The scattering parameter of the finite-range potential r³(1 − r²) in two dimensions, |m| = 1, bounded by its Born series

In the continuum in two dimensions, H = −∇² + g v(r) (ħ = 1, mass ½), with v(r) = r³(1 − r²) for r < 1 and v = 0 beyond. At zero energy and |m| = 1 the radial function R approaches r − a/r. How tightly do N Born terms confine a at g = 120 and g = −35, and what changes with |m| = 2?

Bounds are rounded outwards (lower ones down, upper ones up), as is the limit on the eigenvalues x, but coefficients in formulas go to the nearest. Percentages, except shares of μ, come from the printed numbers.

Expand R/r = Σ(−g)ⁿfₙ from the free solution f₀ = 1. Later orders are bounded and solve −fₙ₊₁″ − 3fₙ₊₁′/r = v fₙ with fₙ₊₁′(1) = −2fₙ₊₁(1). Then a = m₀g − m₁g² + m₂g³ − …, with mₙ = fₙ₊₁(1).

v f₀ = r³ − r⁵
f₁ = 1/35 − r⁵/35 + r⁷/63
m₀ = 1/63 ≈ 0.01587302
v f₁ = r³/35 − r⁵/35 − r⁸/35 + 2r¹⁰/45 − r¹²/63
f₂ = 89/132300 − r⁵/1225 + r⁷/2205 + r¹⁰/4200 − r¹²/3780 + r¹⁴/14112
m₁ = 5/14112 ≈ 0.0003543084
m₂ = 4205/521431344, m₃ ≈ 1.839110×10⁻⁷, m₄ ≈ 4.195101×10⁻⁹, m₅ ≈ 9.569482×10⁻¹¹

These are moments of a positive measure μ on the eigenvalues x of the Birman–Schwinger kernel K = √v (−∇²)⁻¹ √v, and a = ∫ g dμ/(1 + gx). Here Tr K = 1/35 ≈ 0.028571 and Tr K² = 1/1890 ≈ 0.00052910, which exceeds each x², so 0 < x < 1/43. For g > −43, Jensen's inequality for dμ shows that (g/63)/(1 + 5g/224) is below a for repulsion and above it for attraction. For x dμ it gives a ≤ g/63 − (5g²/14112)/(1 + 1682g/73899). For (1 − 43x)dμ, whose mean is (m₁ − 43m₂)/(m₀ − 43m₁) = 7865/665091, it gives a ≥ 0.00129755g/(1 + 7865g/665091) + 0.0145755g/(1 + g/43). With m₀m₂ − m₁² ≈ 2.4710×10⁻⁹, m₀m₃ − m₁m₂ ≈ 6.1958×10⁻¹¹ and m₁m₃ − m₂² ≈ 1.2762×10⁻¹³, the two-point Gauss rule sharpens the first formula to (g/63 + 0.0000436999g²)/(1 + 0.0250745g + 0.0000516457g²). Decimals are shown rounded, while these formulas, the Born sums and the bounds use unrounded ones. The tables use such rules for N moments, fixing nodes at the ends of the range as needed (Radau, Lobatto), and gaps are relative to a as found by direct integration.

At g = 120 the series diverges, its radius being below m₀/m₁ ≈ 44.80:
N | Born sum | lower | upper | gap
1 | 1.905 | 0.502 | 1.91 | 264%
2 | −3.197 | 0.517 | 0.559 | 7.9%
3 | 10.74 | 0.5257 | 0.5374 | 2.2%
4 | −27.40 | 0.53318 | 0.5359 | 0.51%
5 | 76.99 | 0.533217 | 0.5333034 | 0.016%
6 | −208.8 | 0.53329363 | 0.5333006 | 0.0013%
Direct integration (uncertified) gives 0.53329383, so the upper bound has 96% of the slack at N = 4. The hard sphere's a ≤ 1 beats the upper bound up to N = 1.

At g = −35 the sector has no bound state, since 35 < 43:
N | Born sum | lower | upper | gap
1 | −0.5556 | −2.99 | −0.55 | 90%
2 | −0.9896 | −2.89 | −2.53 | 13%
3 | −1.335 | −2.82 | −2.689 | 4.8%
4 | −1.611 | −2.742 | −2.70402 | 1.4%
5 | −1.832 | −2.70492 | −2.7041949 | 0.027%
6 | −2.008 | −2.704220 | −2.704199661 | 0.00075%
Direct integration (uncertified) gives −2.704199695, so the four-term sum misses by 40% and the Gauss rule by 0.0066%.

With |m| = 2, R approaches r² − a/r², R/r² = Σ(−g)ⁿfₙ, f₀ = 1 and −fₙ₊₁″ − 5fₙ₊₁′/r = v fₙ with fₙ₊₁′(1) = −4fₙ₊₁(1):
v f₀ = r³ − r⁵
f₁ = 1/70 − r⁵/45 + r⁷/77
m₀ = 1/198 ≈ 0.005050505
v f₁ = r³/70 − r⁵/70 − r⁸/45 + 122r¹⁰/3465 − r¹²/77
f₂ = 437/2910600 − r⁵/3150 + r⁷/5390 + r¹⁰/6300 − 61r¹²/332640 + r¹⁴/19404
m₁ = 1/22176 ≈ 0.00004509380
m₂ ≈ 4.256568×10⁻⁷, m₃ ≈ 4.055827×10⁻⁹
Now Tr K = 1/70 ≈ 0.014286 and Tr K² = 1/10395 ≈ 0.000096200, so 0 < x < 1/101. For g > −101, 0.000867332g/(1 + 0.00423856g) + 0.00418317g/(1 + g/101) ≤ a ≤ g/198 − (g²/22176)/(1 + 0.00943936g). At g = 120 that is 0.2984 ≤ a ≤ 0.3016, around the integrated 0.300179, a gap of 1.1% instead of 2.2%. The Gauss rule (g/198 + 0.0000108895g²)/(1 + 0.0110847g + 0.0000146904g²) gives a ≥ 0.300140. Numerically, the largest x is 1/104.7 instead of 1/43.84, and its share of μ 92% instead of 98%.